Anticommuting sets for a multi-spin Ising model in a transverse field on an infinite two-leg ladder

Each site has a spin ½ with Pauli matrices X, Y, Z, and a string is a product of these. H is the sum of h over all shifts of the site numbers by multiples of 2. Enclose the ground-state energy per cell, e₀, for
  (a) h = 3Z₁Z₂Z₃Z₄ − 2X₁ − 2X₂
  (b) h = Z₁Z₂Z₃Z₄ − 3X₁ − 3X₂

Bounds are rounded outwards (lower ones down, upper ones up). Percentages come from the rounded numbers as printed.

(a) Giving each term its own lowest eigenvalue, e₀ ≥ −7. After averaging the state over shifts, a string and its shifts have the same mean. These terms anticommute:
  Z₁Z₂Z₃Z₄ with X₁, X₂, X₃, X₄
A sum Σ aP of mutually anticommuting strings squares to Σ a², so it is at least −√(Σ a²). Splitting the terms into such groups,
  −2X₂ + 3Z₁Z₂Z₃Z₄ ≥ −√(4 + 9) = −√13
  −2X₁ ≥ −2
and e₀ ≥ −2 − √13 ≥ −5.6056.

Putting a = ⟨P⟩ gives Σ⟨P⟩² ≤ 1 on any such set. These inequalities can be added with weights, even where the sets overlap. The weighted sets
  1 × {Z₁Z₂Z₃Z₄, X₁}
  1 × {Z₁Z₂Z₃Z₄, X₂}
add up to 2⟨Z₁Z₂Z₃Z₄⟩² + ⟨X₁⟩² + ⟨X₂⟩² ≤ 2. By Cauchy–Schwarz, with each squared coupling divided by its coefficient in that sum,
  ⟨h⟩² ≤ 2·(9/2 + 4 + 4) = 25,
so e₀ ≥ −5.

For an upper bound, start from the state with X₁ = X₂ = X₃ = X₄ = 1, repeated every four sites. With c = cos θ and s = sin θ, U = exp(iθG/2) has U†PU = cP + i·sPG if P anticommutes with G. Apply U, with all its repeats, in turn for
  G = Y₁Z₂Z₃Z₄, c₁ = 12/13, s₁ = −5/13
  G = Z₃Z₄Z₅Y₆, c₂ = 24/25, s₂ = −7/25
Only products of the fixed strings have nonzero means in the starting state, so ⟨Z₁Z₂Z₃Z₄⟩ = s₁c₂ = −24/65, ⟨X₁⟩ = ⟨X₂⟩ = ⟨X₃⟩ = ⟨X₄⟩ = c₁c₂ = 288/325, ⟨Z₃Z₄Z₅Z₆⟩ = c₁s₂ = −84/325. The terms of h and of its shift by 2 give e₀ ≤ [3·(−24/65) − 2·(288/325) − 2·(288/325) + 3·(−84/325) − 2·(288/325) − 2·(288/325)]/2 = −1458/325 ≤ −4.4861.

Hence −5 ≤ e₀ ≤ −4.4861, a gap of 11% of the trial energy's depth below the spectrum's mean (at 0). A ring of 12 sites gives −4.607 (uncertified).

(b) Term by term, e₀ ≥ −7. Grouping the terms,
  −3X₂ + Z₁Z₂Z₃Z₄ ≥ −√(9 + 1) = −√10
  −3X₁ ≥ −3
and e₀ ≥ −3 − √10 ≥ −6.1623.

The weighted sets
  1 × {Z₁Z₂Z₃Z₄, X₁}
  1 × {Z₁Z₂Z₃Z₄, X₂}
add up to 2⟨Z₁Z₂Z₃Z₄⟩² + ⟨X₁⟩² + ⟨X₂⟩² ≤ 2. By Cauchy–Schwarz,
  ⟨h⟩² ≤ 2·(1/2 + 9 + 9) = 37,
so e₀ ≥ −√37 ≥ −6.0828.

For an upper bound, take the state with X₁ = X₂ = 1, repeated every two sites. Only products of the fixed strings have nonzero means, so ⟨Z₁Z₂Z₃Z₄⟩ = 0. This gives ⟨h⟩ = −3 − 3 = −6.

Hence −6.0828 ≤ e₀ ≤ −6, a gap of 1.4% of the trial energy's depth below the spectrum's mean (at 0). A ring of 12 sites gives −6.042.